The transverse-field Ising model on a triangulated polyhedron with 8 vertices, at Γ = 2

With Pauli matrices on 8 sites, H = C − Γ Σ Xᵢ and C = Σ J ZᵢZⱼ over 18 bonds:
J = −1 on the path 1–2–…–8, 1–7, 1–8, 2–4, 2–7, 2–8, 3–5, 3–8, 4–7, 5–7, 5–8, 6–8
Bound the lowest energy E₀.

Bounds are rounded outwards (lower ones down, upper ones up), and the values g(b) are rounded down before they are summed. Errors come from the printed bounds.

C is least, −18, in 2 configurations, such as all up. So −18 − 8×2 = −34 ≤ E₀ ≤ −18. Give each site half of its bonds' energy, of size at most ½Σ|J|. Xᵢ anticommutes with that, so E₀ ≥ −2×√(2² + 1.5²) − 2×√(2² + 2²) − 2×√(2² + 2.5²) − 2×√(2² + 3²) ≥ −24.272.

No off-diagonal element is positive, so E₀ ≥ min Hψ/ψ over configurations, for any ψ > 0 (Barta). Take ψ = r^(C/2) with r = 0.77. If flipping site i raises C by 2bᵢ, then Hψ/ψ = Σ g(bᵢ) with g(b) = −b/2 − 2×0.77ᵇ, which is at least −3.417 at b = 6, −3.042 at 5, −2.704 at 4, −2.414 at 3, −2.186 at 2, −2.04 at 1, −2 at 0, −2.098 at −1, −2.374 at −2, −2.881 at −3, −3.69 at −4, −4.889 at −5, −6.596 at −6. The worst configuration at each value of C:
C | configurations | down spins of the worst | Hψ/ψ
−18 | 2 | {} | 2g(6) + 2g(5) + 2g(4) + 2g(3) ≥ −23.154
−12 | 4 | {1} | g(5) + 4g(4) + 2g(3) + g(−3) ≥ −21.567
−10 | 4 | {3} | g(6) + g(4) + 4g(3) + g(2) + g(−4) ≥ −21.653
−8 | 4 | {2} | g(5) + 2g(4) + g(3) + 2g(2) + g(1) + g(−5) ≥ −22.165
−6 | 12 | {7} | 2g(4) + 2g(3) + g(2) + 2g(1) + g(−6) ≥ −23.098
−4 | 28 | {1,3} | g(4) + 2g(3) + 2g(2) + g(1) + g(−3) + g(−4) ≥ −20.515
−2 | 38 | {1,5} | g(3) + 4g(2) + g(1) + g(−3) + g(−5) ≥ −20.968
0 | 44 | {2,7} | g(3) + 2g(2) + g(1) + g(0) + g(−1) + g(−3) + g(−4) ≥ −19.495
2 | 52 | {3,7} | g(2) + 4g(1) + g(0) + g(−4) + g(−6) ≥ −22.632
4 | 48 | {1,2,5} | g(1) + 4g(0) + g(−1) + g(−3) + g(−5) ≥ −19.908
6 | 20 | {1,2,3,5,6} | g(0) + 4g(−1) + 2g(−2) + g(−4) ≥ −18.83
So Barta's bound is E₀ ≥ −23.154.

The eigenvector certifies −21.82990 ≤ E₀ ≤ −21.82989. It has mean X ≈ 0.49, and weight ≈ 0.60 on the 2 minima of C. Optimized Barta and Rayleigh bounds, with sizes counted after symmetry, and errors from that upper end relative to the 3.82989 that it gains below −18:
  log ψ ∝ C (1 parameter): −23.130 (34%) and −21.592 (6.2%)
  a weight per bond (7 parameters): −22.699 (23%) and −21.596 (6.1%)
  + ZᵢZⱼ at distance 2 (12 parameters): −22.293 (12%) and −21.732 (2.6%)
  + any function of each bᵢ (22 parameters): −21.861 (0.81%) and −21.8287 (0.031%)
Minimizing ⟨H⟩ subject only to ⟨O†O⟩ ≥ 0 needs no enumeration. It gives −22.268 (11%; 40 moments) with O spanned by 1 and single Paulis, −22.268 (11%; 93 moments) with bond ZZ too and −21.859 (0.76%; 531 moments, 0.6 s) with all bond strings.

The two simple lower bounds at other fields, each retuned:
Γ | anticommutation ≥ | r | Barta ≥ | E₀ ≤
0.25 | −18.12 | 0.53 | −18.15 | −18.05
1 | −19.79 | 0.674 | −19.50 | −18.94
3 | −30.22 | 0.8294 | −28.58 | −26.93
10 | −82.12 | 0.948 | −81.07 | −80.51